Choosing N-representability conditions beyond P, Q and G: 8 electrons in 7 orbitals of the molecule NSC=O with its C–O bond stretched to 2.75 Å

The molecule CH₃NOS (SMILES NSC=O), with its C–O bond stretched from 1.20 to 2.75 Å. Bond lengths in Å: S–C 1.74. We keep 8 electrons in 7 atom-centred combinations of RHF/6-31G orbitals, and freeze the other 32. They are 1 = sp(S→C), 2 = sp(C→S), 3 = sp(C), 4 = p(O), 5 = p(S), 6 = p(C), 7 = p′(O).

H = Σ h_pq E_pq + ½ Σ (pq|rs)(E_pq E_rs − δ_qr E_ps), where E_pq = a_p†a_q + b_p†b_q, and a and b annihilate up and down electrons. Our bounds are for this finite model, defined by these rounded integrals, with h_pq = h_qp, (pq|rs) = (qp|rs) = (rs|pq) and all others zero. Repulsion integrals under 2 were replaced by their mean field. All energies are in millihartree.
h11 = −2711, h22 = −3057, h33 = −2919, h44 = −2404, h55 = −2376, h66 = −2759, h77 = −2447, h12 = −433, h13 = −96, h14 = 1, h15 = −6, h16 = 6, h17 = −3, h23 = −199, h24 = −2, h25 = 2, h27 = −1, h34 = −1, h35 = 3, h36 = 5, h37 = 16, h45 = 1, h46 = −3, h56 = −76
(11|11) = 598, (11|22) = 414, (11|33) = 299, (11|44) = 140, (11|55) = 470, (11|66) = 326, (11|77) = 144, (22|22) = 748, (22|33) = 541, (22|44) = 180, (22|55) = 309, (22|66) = 587, (22|77) = 189, (33|33) = 647, (33|44) = 226, (33|55) = 244, (33|66) = 540, (33|77) = 241, (44|44) = 798, (44|55) = 130, (44|66) = 186, (44|77) = 719, (55|55) = 489, (55|66) = 266, (55|77) = 133, (66|66) = 609, (66|77) = 195, (77|77) = 799
(12|12) = 15, (13|13) = 6, (15|15) = 46, (16|16) = 3, (23|23) = 53, (25|25) = 2, (26|26) = 53, (36|36) = 74, (37|37) = 3, (47|47) = 40, (56|56) = 3
(11|12) = 34, (11|13) = −21, (11|17) = 4, (11|23) = 35, (11|27) = −2, (11|56) = 2, (22|12) = 24, (22|13) = 11, (22|17) = 2, (22|23) = 46, (22|26) = 2, (22|27) = −6, (22|37) = 4, (22|56) = −4, (33|12) = −3, (33|13) = 26, (33|23) = 5, (33|26) = 3, (33|56) = −10, (44|13) = 8, (44|23) = −8, (44|27) = −3, (44|37) = 18, (44|46) = −4, (55|12) = 11, (55|13) = −18, (55|17) = 2, (55|23) = 24, (55|56) = −3, (66|12) = 5, (66|13) = 17, (66|16) = −2, (66|23) = 17, (66|27) = −3, (66|36) = −2, (66|37) = 2, (66|56) = −9, (77|13) = 9, (77|23) = −9, (77|27) = −4, (77|37) = 20, (77|46) = −3
(12|23) = 10, (12|56) = 4, (13|23) = −6, (15|16) = 6, (15|25) = 3, (15|26) = 13, (15|35) = −2, (15|36) = 9, (16|25) = 2, (16|26) = 4, (16|36) = 6, (23|56) = 2, (25|26) = 3, (25|36) = 3, (26|36) = 29, (34|47) = 2, (35|36) = −3, (36|47) = −2

How cheaply can we bound the energy E of the lowest singlet to within 1.5? The variational 2-RDM (two-electron reduced density matrix) lower bound, or bootstrap, is a semidefinite program. Its unknowns are the one- and two-body moments (expectation values), and it minimizes ⟨H⟩ under conditions that the true state meets. The moments that it finds, the minimizer, need not be those of any state. They can be taken real, and averaged over spin rotations. We start with the sum rules ⟨N⟩ = 8, ⟨E_pq N⟩ = 8⟨E_pq⟩ and ⟨S²⟩ = 0, and with ⟨O†O⟩ ≥ 0 for every O that removes two electrons (the P condition), adds two (Q) or moves one (G). At each step we try further conditions, going on to larger ones, up to a limit, if none gains much. We shortlist them by their results, and from that list keep the cheapest that meets the target, or else the cheapest that gains at least two thirds as much as the best.

For orbital 1, say, α1 = a1†a1, β1 = b1†b1, α1′ = 1 − α1, n1 = E11, m1 = 2 − n1, q1 = n1 − 1, S1 is its spin, and z1 and s1 project on zero and single occupation. A configuration lists the number of electrons in each orbital. The upper bound comes from a trial state, here the lowest singlet eigenvector, at −13478.72. Its main configurations, with their weights rounded down, are 1111211 43.1%, 0211211 16.0%, 2011211 14.7%, 1111121 6.3%, 2011121 4.2%, 1021211 3.7%. Numbers are computed in floating point unless they are called proved. Proved bounds are rounded outwards. Unproved energies and gains can be off by 1 in their last digit, as we round them so that they add up. Working uses the printed numbers, an expectation value given without working uses the unrounded moments, and a 0 may be a small number rounded.

Step 1. P, Q and G give −13502.06, which leaves a gap of 23.34. We show a few of the moments, rounded, in units of 10⁻³. We mostly pick ones that differ a lot from the trial state's, or that a test below depends on.
moment | meaning | trial state | minimizer
q4 | excess electrons in p(O) | 21 | 117
q6 | excess electrons in p(C) | 112 | −40
q4q7 | excess electrons in p(O) times excess electrons in p′(O) | −26 | −132
q6q7 | excess electrons in p(C) times excess electrons in p′(O) | 13 | 103
S5·S6 | spin correlation of p(S) and p(C) | −9 | −113
E65 | an electron from p(S) to p(C) | 347 | 483
E73 | an electron from sp(C) to p′(O) | −300 | −364
Against the trial state, the minimizer changes the terms of H that move no electrons by +4.6. Among the others, it saves most on moving an electron from p(S) to p(C) (−26.0).

Erdahl's T1 condition is ⟨O†O + OO†⟩ ≥ 0 for any sum O of products of three annihilators. The three-body terms cancel. T2 is like T1, but for products of a creator followed by two annihilators. The negative eigenvalues of the whole T1 matrix, over spin orbitals, add up to −990 in those units, with most weight on products of the orbitals 447 (10%), 377 (7%), 337 (7%) and 446 (6%). Those of T2 add up to −4510, led by 4†37 (4%), 4†36 (4%), 3†44 (3%) and 3†46 (3%).

To find the numbered tests, we scan thousands of simple inequalities at the minimizer, and pick a few that it breaks, favouring short ones with a large estimated gain.

(1) X = q4 + q7, the electrons in p(O) and p′(O) less 2, takes integer values, so X² ≥ X.
⟨X⟩ = ⟨q4 + q7⟩ = 117 + 61 = 178
⟨X²⟩ = ⟨2 − s4 − s7 + 2 q4q7⟩ = 2000 − 828 − 823 + 2(−132) = 85
⟨½X(X − 1)⟩ = ½(85) − ½(178) = −46.5, which is impossible. The trial state gives 6.8.

(2) An odd number of electrons in p(O), p(S) and p(C) leaves a net spin. With Y = q4 + m5 − q6 + 2 q7 − 1 and T = S4 + S5 + S6, Y + 2Tz is odd, so its square is at least 1, and averaging over rotations gives 3Y² + 4T² ≥ 3.
⟨Y²⟩ = ⟨7 − 2 q4 − m5 + 2 q6 − 4 q7 − s4 + 2 z5 − s6 − 4 s7 + 2 q4m5 − 2 q4q6 + 4 q4q7 − 2 m5q6 + 4 m5q7 − 4 q6q7⟩ = 7000 − 2(117) − 300 + 2(−40) − 4(61) − 828 + 2(4) − 746 − 4(823) + 2(80) − 2(−106) + 4(−132) − 2(148) + 4(−2) − 4(103) = 412
⟨T²⟩ = ⟨¾ s4 + ¾ s5 + ¾ s6 + 2 S4·S5 + 2 S4·S6 + 2 S5·S6⟩ = ¾(828) + ¾(293) + ¾(746) + 2(−104) + 2(−343) + 2(−113) ≈ 280
⟨3Y² + 4T² − 3⟩ = 3(412) + 4(280) − 3000 = −644, which is impossible. The trial state gives 1790. Mixing in 644/2434 ≈ 26% of the trial state would repair it, so alone it can close at most that much of the gap.

Three sets in braces give the orbitals for each of O's three factors. We can ask that a few orbitals have a positive reduced density matrix, with only the electron numbers and spins that the other orbitals can complete. Its higher moments are new unknowns, shared with any other condition on those orbitals.
A condition's cost is its number of Lagrange multipliers: one for an equation or inequality, and r(r + 1)/2 for each spin block with r rows, which makes 3724 for P, Q and G. Its least eigenvalue is that of its matrix at the current minimizer, in the moments' units, with a row for each distinct product of operators. Its gain is the rise in the bound when we add it and solve again. A density matrix has a row for each allowed state. Higher moments are chosen to make the least eigenvalue as large as possible, even where kept conditions share them.
To search for good orbitals for a type of condition, we estimate the gains of many choices, solve with up to three of the most promising, and list the best. Other candidates may just take the orbitals of a numbered test. In all we solve with 10 conditions, and list 6.
condition | cost | least eigenvalue | gain
(2) alone | 1 | – | 0.64
(1) alone | 1 | – | 5.61
density matrix of {3,4,7} | 105 | −10 | 14.48
density matrices of {1,2,3}, {3,4,7} and {3,5,6} | 315 | −10 | 15.48
T2 on {3,4,7}†{3,4}{3,4,7} | 345 | −123 | 1.80
T1 on {5,6}{1,2,3,6}{2,3,5,6} | 510 | −24 | 7.43
We keep the density matrix of {3,4,7}, and the gap falls to 8.86.

Step 2. The unit is now 10⁻⁴.
moment | meaning | trial state | minimizer
q6 | excess electrons in p(C) | 1123 | 448
s4 | p(O) singly occupied | 9671 | 8581
q2q3 | excess electrons in sp(C→S) times excess electrons in sp(C) | −476 | −619
S5·S6 | spin correlation of p(S) and p(C) | −90 | −515
E65 | an electron from p(S) to p(C) | 3471 | 4051

The negative eigenvalues of T1 add up to −5195, led by 477 (7%), 344 (5%), 346 (5%) and 467 (5%). Those of T2 add up to −24577, led by 3†47 (3%), 7†36 (3%), 6†34 (3%) and 4†67 (3%).

(3) An odd number of electrons in sp(S→C), sp(C→S) and sp(C) leaves a net spin. With Y = q1 + q2 + q3 and T = S1 + S2 + S3, Y + 2Tz is odd, so 3Y² + 4T² ≥ 3.
⟨Y²⟩ = ⟨3 − s1 − s2 − s3 + 2 q1q2 + 2 q1q3 + 2 q2q3⟩ = 30000 − 5827 − 5698 − 7738 + 2(−3867) + 2(−117) + 2(−619) = 1531
⟨T²⟩ = ⟨¾ s1 + ¾ s2 + ¾ s3 + 2 S1·S2 + 2 S1·S3 + 2 S2·S3⟩ = ¾(5827) + ¾(5698) + ¾(7738) + 2(−4042) + 2(−331) + 2(285) ≈ 6271
⟨3Y² + 4T² − 3⟩ = 3(1531) + 4(6271) − 30000 = −323, which is impossible. The trial state gives 306.

(4) X = m5 − q6, or 3 less the electrons in p(S) and p(C), takes integer values, so X² ≥ X.
⟨X⟩ = ⟨m5 − q6⟩ = 2022 − 448 = 1574
⟨X²⟩ = ⟨1 + m5 + 2 z5 − s6 − 2 m5q6⟩ = 10000 + 2022 + 2(19) − 8033 − 2(1301) = 1425
⟨½X(X − 1)⟩ = ½(1425) − ½(1574) = −74.5, which is impossible. The trial state gives 12.9. So alone it can close at most 74.5/87.4 ≈ 85% of the gap.

Braces limit O to some orbitals. Occupation probabilities are only the diagonal of a density matrix: each pattern of up and down electrons on the orbitals gets a nonnegative probability.
We solve with 26 conditions, and list 12. From a long list like this one we also drop some at random, but never the best of all.
condition | cost | least eigenvalue | gain
(4) alone | 1 | – | 0.15
(4) for every choice of orbitals | 21 | – | 0.15
(3) for every choice of orbitals | 35 | – | 0.05
occupation probabilities of {1,2,3} | 36 | −0.85 | 0.05
T1 on {1,2,3} | 37 | −39 | 0.35
density matrix of {1,2,3} | 105 | −3.1 | 0.64
T1 on {1,2,3,7} | 220 | −81 | 1.06
density matrices of {1,2,3}, {3,4,7} and {3,5,6} | 315 | −4.5 | 1.00
density matrices of {1,2,3}, {1,2,4}, {1,2,6} and {1,2,7} | 420 | −3.9 | 1.17
T2 on {1,2}†{1,2,7}{1,3,7} | 484 | −34 | 0.22
T1 on {1,2,3,5,6} | 875 | −69 | 2.18
density matrix of {1,2,3,6} | 902 | −1.4 | 2.73
The last addition has cut the gain of the density matrices of {1,2,3}, {3,4,7} and {3,5,6} from 15.48 to 1.00. We keep T1 on {1,2,3,5,6}, and the gap falls to 6.68.

Step 3.
moment | meaning | trial state | minimizer
s4 | p(O) singly occupied | 9671 | 8623
s7 | p′(O) singly occupied | 9397 | 8531
q4q7 | excess electrons in p(O) times excess electrons in p′(O) | −259 | −1139
E65 | an electron from p(S) to p(C) | 3471 | 3964
E34E74 | electrons from p(O) to sp(C) and from p(O) to p′(O) | −80 | −377

The negative eigenvalues of T1 add up to −5488, led by 477 (8%), 346 (6%), 467 (6%) and 347 (5%). Those of T2 add up to −27850, led by 7†36 (4%), 3†47 (3%), 6†34 (3%) and 6†47 (3%).

(5) This tests the amplitude for moving two electrons from p(O) to sp(C) and p′(O) with the T1 operators u = a4b4a7, v = a3a7b7 and w = a6b6a7, writing (u,v) for ⟨u†v + vu†⟩.
(u,u) = ⟨α4β4α7 + α4′β4′α7′⟩ = ⟨½ − ½ s4 + ½ q4q7⟩ = 5000 − ½(8623) + ½(−1139) = 119
(v,v) = ⟨α3α7β7 + α3′α7′β7′⟩ = ⟨½ − ½ s7 + ½ q3q7⟩ = 5000 − ½(8531) + ½(−837) = 316
(w,w) = ⟨α6β6α7 + α6′β6′α7′⟩ = ⟨½ − ½ s6 + ½ q6q7⟩ = 5000 − ½(7996) + ½(577) = 1290.5
(u,v) = ⟨−a3†b7†b4a4⟩ = ⟨−½ E34E74⟩ = −½(−377) = 188.5
(u,w) = ⟨a6†b6†b4a4⟩ = ⟨½ E64²⟩ = ½(−192) = −96
(v,w) = ⟨−a3†b7†b6a6⟩ = ⟨−½ E36E76⟩ = −½(−384) = 192
For O = 8u − 5v + w, (O,O) = 64(119) + 25(316) + 1290.5 − 80(188.5) + 16(−96) − 10(192) = −1729.5, which is impossible. The trial state gives 1954.

T2′ extends T2 by letting each of its two squares add its own single annihilators, on any of the same orbitals, to O. Three-positivity is ⟨O†O⟩ ≥ 0 for every O with terms of degree one and three, with the three-body moments as new unknowns.
We solve with 23 conditions, and list 11.
condition | cost | least eigenvalue | gain
T1 on {1,2,3,7} | 220 | −60 | 0.48
density matrices of all pairs | 315 | 0.88 | 0.00
T1 on {7}{1,3,4,6}{2,4,6,7} | 345 | −249 | 0.45
T2 on {1,2,3,7}†{7}{4,5,6} | 378 | −279 | 0.15
density matrices of {1,2,3}, {1,2,7}, {4,6,7} and {5,6,7} | 420 | −15 | 0.66
density matrix of {3,4,6,7} | 902 | −9.6 | 1.19
three-positivity on {4,6,7} | 1094 | −59 | 0.23
density matrices of {1,2,3,6} and {1,2,3,7} | 1804 | −1.8 | 2.30
T1 on {1,2,3,4,6,7} | 2695 | −331 | 1.70
T2′ on {3,4,6,7} | 2928 | −378 | 0.60
T1 on {3,6,7}{2,3,4,7}{1,3,4,5,6} | 3181 | −428 | 1.85
We keep the density matrices of {1,2,3,6} and {1,2,3,7}, and the gap falls to 4.38.

Step 4.
moment | meaning | trial state | minimizer
s4 | p(O) singly occupied | 9671 | 9037
S5·S6 | spin correlation of p(S) and p(C) | −90 | −376
E65 | an electron from p(S) to p(C) | 3471 | 3852
E64q7 | an electron from p(O) to p(C), times excess electrons in p′(O) | −96 | −805
E73E64 | electrons from sp(C) to p′(O) and from p(O) to p(C) | −2544 | −4973
Against the trial state, the minimizer changes the terms of H that move no electrons by +9.2. Among the others, it saves most on moving an electron from p(S) to p(C) (−7.5), then an electron from sp(C) to p′(O) (−3.5).

The negative eigenvalues of T1 add up to −5342, led by 477 (8%), 344 (7%), 667 (7%) and 346 (7%). Those of T2 add up to −26779, led by 6†34 (4%), 4†67 (4%), 7†36 (4%) and 7†34 (3%).

(6) This tests the amplitude for moving two electrons from sp(C) and p(O) to p(C) and p′(O) with the T1 operators u = a4a7b7, v = a6a7b7, w = b3a4a7 and x = a5a7b7.
(u,u) = ⟨α4α7β7 + α4′α7′β7′⟩ = ⟨½ − ½ s7 + ½ q4q7⟩ = 181
(v,v) = ⟨α6α7β7 + α6′α7′β7′⟩ = ⟨½ − ½ s7 + ½ q6q7⟩ = 752
(w,w) = ⟨β3α4α7 + β3′α4′α7′⟩ = ⟨¼ + ¼ q3q4 + ¼ q3q7 + ¼ q4q7 − ⅓ S3·S4 − ⅓ S3·S7 + ⅓ S4·S7⟩ = 5583
(x,x) = ⟨α5α7β7 + α5′α7′β7′⟩ = ⟨½ + ½ q7 − ½ s7 − ½ m5q7⟩ = 504
(u,v) = ⟨−a6†a4 + a6†a4α7 + a6†a4β7⟩ = ⟨½ E64q7⟩ = −402
(u,w) = ⟨−b7†b3 + b7†b3α4 + b7†b3α7⟩ = ⟨−⅙ E73 + ½ E73n7 + ⅓ E73q4 + ⅙ E43E74⟩ = −318
(u,x) = ⟨−a4†a5 + a4†a5α7 + a4†a5β7⟩ = ⟨½ E45q7⟩ = 150
(v,w) = ⟨a6†b7†b3a4⟩ = ⟨⅙ E63E74 + ⅓ E73E64⟩ = −1588
(v,x) = ⟨−a6†a5 + a6†a5α7 + a6†a5β7⟩ = ⟨½ E65q7⟩ = −99
(w,x) = ⟨a4†b3†b7a5⟩ = ⟨⅙ E35E47 + ⅓ E45E37⟩ = 748
For O = 3u + 2v + w − x, (O,O) = 9(181) + 4(752) + 5583 + 504 + 12(−402) + 6(−318) − 6(150) + 4(−1588) − 4(−99) − 2(748) = −4360, which is impossible. The trial state gives 2790. So alone it can close at most 4360/7150 ≈ 61% of the gap.

Doublet or quartet limits O to that spin.
We solve with 9 conditions, and list 8.
condition | cost | least eigenvalue | gain
(6) alone | 1 | – | 0.12
(6) with any coefficients | 10 | −313 | 0.13
density matrices of all pairs | 315 | 0.89 | 0.00
density matrices of {1,2,4}, {1,2,5}, {4,5,7} and {4,6,7} | 420 | −15 | 0.36
T1 on {3,5,7}{3,6,7}{4,5,6,7} | 650 | −405 | 0.39
T1 on {3,6,7}{2,3,4,7}{1,3,4,5,6} | 3181 | −503 | 1.03
quartet T2 on {2,3,5,6,7}†{1,3,6,7}{2,3,4,5,6,7} | 4095 | −404 | 0.69
all of T1 | 6958 | −528 | 1.67
We keep all of T1, and the gap falls to 2.71.

Step 5.
moment | meaning | trial state | minimizer
s4 | p(O) singly occupied | 9671 | 9173
s7 | p′(O) singly occupied | 9397 | 8958
S5·S6 | spin correlation of p(S) and p(C) | −90 | −307
E65 | an electron from p(S) to p(C) | 3471 | 3761
E73 | an electron from sp(C) to p′(O) | −2999 | −3204

The whole T1 matrix has hardly any negative part. The negative eigenvalues of T2 add up to −1193, led by 5†56 (5%), 6†36 (3%), 3†36 (3%) and 6†25 (2%).

We solve with 7 conditions, and list 5.
condition | cost | least eigenvalue | gain
density matrix of {2,3,5,6} | 902 | −0.50 | 0.74
T1 on {3,6,7}{2,3,4,7}{1,3,4,5,6} | 3181 | 0.44 | 0.00
three-positivity on {2,3,5,6} | 5732 | −17 | 0.44
T2 on {1,2,3,4,5,6,7}†{1,2,5,6}{1,2,3,5,6} | 16681 | −11 | 0.13
T2 on {2,3,4,5,6,7}†{1,2,3,4,5,7}{1,2,3,4,5,6,7} | 49617 | −32 | 0.73
We keep the density matrix of {2,3,5,6}, and the gap falls to 1.97.

Step 6.
moment | meaning | trial state | minimizer
s4 | p(O) singly occupied | 9671 | 9390
S5·S6 | spin correlation of p(S) and p(C) | −90 | −205
S6·S7 | spin correlation of p(C) and p′(O) | −3741 | −3440
E65 | an electron from p(S) to p(C) | 3471 | 3620
E73 | an electron from sp(C) to p′(O) | −2999 | −3156

The negative eigenvalues of T2 add up to −834, led by 6†36 (3%), 3†56 (3%), 3†36 (3%) and 3†34 (2%).

We solve with 6 conditions, and list 4.
condition | cost | least eigenvalue | gain
occupation probabilities of {1,2,4} | 36 | 1.5 | 0.00
three-positivity on {1,2,3,5,6} | 21330 | −8.1 | 0.41
T2 on {1,3,4,5,6,7}†{2,3,4,5,6,7}{1,2,3,4,5,6,7} | 49617 | −32 | 0.39
T2 on {2,3,4,5,6,7}†{1,2,3,4,5,7}{1,2,3,4,5,6,7} | 49617 | −29 | 0.38
We keep three-positivity on {1,2,3,5,6}, and the gap falls to 1.56.

Step 7.
moment | meaning | trial state | minimizer
s4 | p(O) singly occupied | 9671 | 9479
S5·S6 | spin correlation of p(S) and p(C) | −90 | −173
S6·S7 | spin correlation of p(C) and p′(O) | −3741 | −3492
E65 | an electron from p(S) to p(C) | 3471 | 3586
E73 | an electron from sp(C) to p′(O) | −2999 | −3119
Against the trial state, the minimizer changes the terms of H that move no electrons by +3.24. Among the others, it saves most on moving an electron from p(S) to p(C) (−2.26), then an electron from sp(C) to p′(O) (−1.53), then an electron from p(O) to p(C) (−0.75).

The negative eigenvalues of T2 add up to −803, led by 6†36 (4%), 3†56 (3%), 3†36 (3%) and 6†23 (3%).

We solve with 5 conditions, and list 4.
condition | cost | least eigenvalue | gain
density matrices of {1,2,4}, {1,2,5}, {1,3,4} and {1,3,5} | 420 | 0.13 | 0.00
density matrix of {1,2,3,5} | 902 | 0.01 | 0.02
T2 on {2,3,4,5,6,7}†{1,2,3,4,5,6}{1,2,3,4,5,7} | 47904 | −27 | 0.34
T2 on {1,3,4,5,6,7}†{2,3,4,5,6,7}{1,2,3,4,5,6,7} | 49617 | −30 | 0.39
We keep T2 on {2,3,4,5,6,7}†{1,2,3,4,5,6}{1,2,3,4,5,7}, and the gap falls to 1.22.

These seven additions cost 79878, and meet the target. Leaving out each addition in turn would lose 1.89, 0.00, 0.11, 0.09, 0.10, 0.41 and 0.34. So all of T1, the costliest that the target can spare, could now be dropped, which would save 6958 and leave a gap of 1.31. For comparison, P, Q and G would leave 8.55 with all of T1 at a cost of 6958, or 9.79 with all of T2′ at a cost of 74781.

For the conditions that we kept, the Lagrange multipliers write H as a constant plus terms with nonnegative expectation values (a sum-of-squares certificate, too long to print). Rounding them and the trial state, checking in exact arithmetic and rounding the result outwards proves −13479.94 ≤ E ≤ −13478.71.
Evaluating the certificate in the trial state shows where the remaining gap is, rounded so as to add up: 0.07 in Q, 0.26 in G, 0.13 in the density matrix of {3,4,7}, 0.07 in the density matrices of {1,2,3,6} and {1,2,3,7}, 0.14 in all of T1, 0.06 in the density matrix of {2,3,5,6}, 0.11 in three-positivity on {1,2,3,5,6} and 0.38 in T2 on {2,3,4,5,6,7}†{1,2,3,4,5,6}{1,2,3,4,5,7}. The other conditions have under 0.01 each.